Temple and Lehmann bounds for the Deutsch potential in the s wave

In the continuum in three dimensions, H = −½∇² + V(r) in atomic units, with V(r) = −(1 − e^(−0.1r))/r. Bound the lowest level E with ℓ = 0, using N-term polynomials in r times r e^(−0.15r) or in r² times r e^(−0.008r²) as reduced radial functions. Errors are relative to the binding energy.

Bounds are rounded outwards (lower ones down, upper ones up), and Temple's parameter ρ is rounded down. Errors and the gap come from the printed numbers.

Temple's bound, E ≥ ⟨H⟩ − σ²/(ρ − ⟨H⟩) with σ² = ⟨H²⟩ − ⟨H⟩², follows from (H − E)(H − ρ) ≥ 0. It needs a ρ above ⟨H⟩ and no higher than the rest of this sector's spectrum. Interval arithmetic shows V ≥ −0.02822 − 0.00019428255/sinh²(0.063r) − 0.0548285598 sech²(0.063r). That Pöschl–Teller potential, a constant plus ½[α²s(s − 1)/sinh²(αr) − α²b(b + 1) sech²(αr)] with α = 0.063, s = 0.89 and b = 4.78, adds ½[−α²(b − s − 2n)²] to that constant for n nodes. It therefore has its second level at −0.02822 + ½[−(0.063·1.89)²] ≈ −0.03531, so take ρ = −0.036. For reference, node counting gives −0.055649240 < E < −0.055649238. The tables give the N-term Ritz upper bound, that state's variance and Temple bound, and Lehmann's lower bound. Brackets give errors from the middle of the node count's interval.

For u = r e^(−0.15r), Hu/u = −0.85/r − 0.01125 + e^(−0.1r)/r. ⟨1/r⟩ = 3/20 = 0.15 and ⟨e^(−0.1r)/r⟩ = 27/320 = 0.084375, so ⟨H⟩ ≈ −0.0543750. The square is 0.7225/r² + 0.019125/r + 0.0001265625 − 1.7e^(−0.1r)/r² − 0.0225e^(−0.1r)/r + e^(−0.2r)/r², so ⟨H²⟩ ≈ 0.032512500 + 0.002868750 + 0.000126563 − 0.057375000 − 0.001898438 + 0.027000000 ≈ 0.00323438 and σ² ≈ 0.0002777. Temple subtracts 0.0002777/0.01838 ≈ 0.01511.
With u normalized and ru added, the matrices of 1, H and H² are S ≈ [[1, 10], [10, 133.333]], H ≈ [[−0.054375, −0.540625], [−0.540625, −6.33594]] and G ≈ [[0.00323437, 0.0278672], [0.0278672, 0.327309]]. From the unrounded entries, Ritz's equation is λ² + 0.0832031λ + 0.00156724 ≈ 0. Lehmann's bound, the best Temple bound in the span, is the root below ρ of det(G − ρH − λ(H − ρS)), here λ² − 0.169920λ − 0.0127304 ≈ 0.
N | Ritz | its σ² | its Temple bound | Lehmann
1 | −0.0543 (2.4%) | 0.000278 | −0.0695 (25%) | −0.0695 (25%)
2 | −0.0543 (2.4%) | 0.000309 | −0.0712 (28%) | −0.05628 (1.1%)
3 | −0.05526 (0.70%) | 0.0000552 | −0.0582 (4.6%) | −0.05582 (0.31%)
4 | −0.055611 (0.069%) | 2.61×10⁻⁶ | −0.055745 (0.17%) | −0.055716 (0.12%)
6 | −0.0556414 (0.014%) | 6.30×10⁻⁶ | −0.05597 (0.58%) | −0.055692 (0.077%)
8 | −0.05564857 (0.0012%) | 2.48×10⁻⁷ | −0.055662 (0.023%) | −0.0556512 (0.0035%)
At N = 8 (40 ms), the Ritz state's innermost 1% of probability carries 75% of σ², and its outermost 1% carries 9%. The node count's ρ = −0.0342 would take Lehmann's bound to −0.0556509 (0.0030%).

For u = r e^(−0.008r²), Hu/u = −1/r + 0.024 − 0.000128r² + e^(−0.1r)/r. ⟨1/r⟩ = 0.08√10/√π ≈ 0.14272993, ⟨r²⟩ = 375/4 = 93.75 and ⟨e^(−0.1r)/r⟩ ≈ 0.075371156, so ⟨H⟩ ≈ −0.05535877. The square is 1/r² − 0.048/r + 0.000576 + 0.000256r − 0.000006144r² + 0.000000016384r⁴ − 2e^(−0.1r)/r² + 0.048e^(−0.1r)/r − 0.000256r e^(−0.1r) + e^(−0.2r)/r², so ⟨H²⟩ ≈ 0.03200000 − 0.00685104 + 0.00057600 + 0.00228368 − 0.00057600 + 0.00024000 − 0.04310962 + 0.00361782 − 0.00085550 + 0.01575619 ≈ 0.00308153 and σ² ≈ 0.00001694. Temple subtracts 0.00001694/0.01936 ≈ 0.0008750.
Adding r²u gives S ≈ [[1, 93.75], [93.75, 14648.4]], H ≈ [[−0.0553588, −5.20384], [−5.20384, −664.15]] and G ≈ [[0.00308153, 0.290981], [0.290981, 33.1309]]. From the unrounded entries, Ritz's equation is λ² + 0.08522233λ + 0.001653177 ≈ 0. Lehmann's is λ² + 0.0741740λ + 0.00100976 ≈ 0.
N | Ritz | its σ² | its Temple bound | Lehmann
1 | −0.055358 (0.52%) | 0.0000169 | −0.05624 (1.1%) | −0.05624 (1.1%)
2 | −0.05536 (0.52%) | 0.0000171 | −0.05625 (1.1%) | −0.05621 (1.0%)
3 | −0.055621 (0.051%) | 3.82×10⁻⁶ | −0.05582 (0.31%) | −0.05580 (0.27%)
4 | −0.055625 (0.044%) | 3.18×10⁻⁶ | −0.05579 (0.25%) | −0.05578 (0.23%)
6 | −0.0556445 (0.0085%) | 1.06×10⁻⁶ | −0.055699 (0.089%) | −0.055696 (0.084%)
8 | −0.0556476 (0.0029%) | 4.92×10⁻⁷ | −0.055673 (0.043%) | −0.055672 (0.041%)
At N = 8 (1.1 s), the Ritz state's innermost 1% of probability carries 39% of σ², and its outermost 1% carries 7%.

With ρ = −0.036, the tables give at best −0.0556512 ≤ E ≤ −0.05564857, a gap of 0.0047%.